Sharing the kinetic energy among the terms of the potential −2/r + 0.5√r + r⁴ in four dimensions

In the continuum in four dimensions, H = −∇² + V(r) (ħ = 1, mass ½), with V(r) = −2/r + 0.5√r + r⁴. Bound the lowest level E for ℓ = 0, ℓ = 2 and ℓ = 4 by splitting H into three one-term problems. Errors, in brackets, are relative to the kinetic energy.

Bounds are rounded outwards (lower ones down, upper ones up), and the scaled levels ε are rounded down. Errors come from the printed numbers.

Give each term a share x of T = −∇². The lowest level of a sum is at least the sum of the lowest levels, which by scaling are 4ε/x for −2/r, 0.5^(4/5) x^(1/5) ε for 0.5√r and x^(2/3) ε for r⁴. Each ε is the level for coefficients of unit size. It depends on λ, where the centrifugal term is (λ² − ¼)/r². For −1/r, ε = −1/(1 + 2λ)². Validated node counts bound ε from below in the other cases. The best shares make ⟨T⟩ equal in the pieces' own ground states. Next, λ²/r² can have its own shares y, so that a piece's kinetic part is proportional to x(−d²/dr² − 1/(4r²)) + yλ²/r², and its own λ is λ√(y/x). The best y make the pieces agree on ⟨1/r²⟩ too. Moments are uncertified, as is a piece's slack, which is its energy in the true state minus its lowest level. Errors are measured from the middle of the true level's interval.

For ℓ = 0, λ = 1, and the true level has 3.4453 < E < 3.4454, ⟨T⟩ ≈ 4.17 and ⟨1/r²⟩ ≈ 2.16. With ε = −1/9, 2.08626 and 5.39422, equal shares give −1.333 + 0.962 + 2.593, or E ≥ 2.22 (29%), and ⟨T⟩ ≈ 4.00, 0.577 and 5.19. Shares 0.327, 0.0282 and 0.6448 give −1.359 + 0.587 + 4.026, or E ≥ 3.25 (4.7%), with ⟨T⟩ ≈ 4.16, 4.16 and 4.16, and ⟨1/r²⟩ ≈ 2.77, 2.30 and 1.92. With both kinds of share:
term | x | y | own λ | ε | level | ⟨1/r²⟩ | share of slack
−2/r | 0.14 | 0.47 | 1.8323 | −0.0459611 | −1.3132 | 2.19 | 77%
0.5√r | 0.025 | 0.0309 | 1.1118 | 2.13693 | 0.5869 | 2.20 | 4%
r⁴ | 0.835 | 0.4991 | 0.77313 | 4.65484 | 4.1276 | 2.20 | 19%
This sums to E ≥ 3.401 (1.1%), so y removes 77% of the error. The radial function exp(−½(r/b)²) has ⟨H⟩ ≈ 2/b² − 1.772454/b + 0.566502√b + 6b⁴. At b = 0.693 that is 4.1645 − 2.5577 + 0.4716 + 1.3838, so E ≤ 3.463 (0.42%).

For ℓ = 2, λ = 3, and the true level has 11.80288 < E < 11.80289, ⟨T⟩ ≈ 8.90 and ⟨1/r²⟩ ≈ 0.718. With ε = −1/49, 2.81186 and 12.8431, equal shares give −0.245 + 1.296 + 6.174, or E ≥ 7.22 (51%), and ⟨T⟩ ≈ 0.735, 0.778 and 12.3. Shares 0.0957, 0.0158 and 0.8885 give −0.8530 + 0.7045 + 11.8697, or E ≥ 11.721 (0.92%), with ⟨T⟩ ≈ 8.91, 8.92 and 8.91, and ⟨1/r²⟩ ≈ 0.849, 0.783 and 0.708. With both kinds of share:
term | x | y | own λ | ε | level | ⟨1/r²⟩
−2/r | 0.023 | 0.118 | 6.7951 | −0.00469757 | −0.81697 | 0.717
0.5√r | 0.0092 | 0.0184 | 4.2426 | 3.14896 | 0.70811 | 0.720
r⁴ | 0.9678 | 0.8636 | 2.8339 | 12.1693 | 11.90664 | 0.719
This sums to E ≥ 11.7977 (0.058%), so y removes 94% of the error. The radial function r² exp(−½(r/b)^2.3) has ⟨H⟩ ≈ 5.521286/b² − 1.28366/b + 0.639405√b + 10.31448b⁴. At b = 0.788 that is 8.89176 − 1.62901 + 0.56760 + 3.97697, so E ≤ 11.8074 (0.051%).

For ℓ = 4, λ = 5, and the true level has 20.86826 < E < 20.86827, ⟨T⟩ ≈ 14.7 and ⟨1/r²⟩ ≈ 0.476. With ε = −1/121, 3.33036 and 21.59, equal shares give −0.10 + 1.54 + 10.38, or E ≥ 11.8 (62%), and ⟨T⟩ ≈ 0.298, 0.921 and 20.8. Shares 0.0475, 0.0105 and 0.942 give −0.6960 + 0.7690 + 20.7469, or E ≥ 20.819 (0.34%), with ⟨T⟩ ≈ 14.7, 14.6 and 14.7, and ⟨1/r²⟩ ≈ 0.533, 0.505 and 0.473. With both kinds of share:
term | x | y | own λ | ε | level | ⟨1/r²⟩
−2/r | 0.0099 | 0.0545 | 11.731 | −0.00167104 | −0.67517 | 0.475
0.5√r | 0.0054 | 0.0117 | 7.3598 | 3.81798 | 0.77177 | 0.476
r⁴ | 0.9847 | 0.9338 | 4.8691 | 20.9845 | 20.76991 | 0.476
This sums to E ≥ 20.8665 (0.012%), so y removes 96% of the error. The radial function r⁴ exp(−½(r/b)^2.4) has ⟨H⟩ ≈ 9.59198/b² − 1.08918/b + 0.687536√b + 16.20979b⁴. At b = 0.808 that is 14.69216 − 1.34800 + 0.61802 + 6.90912, so E ≤ 20.8713 (0.021%).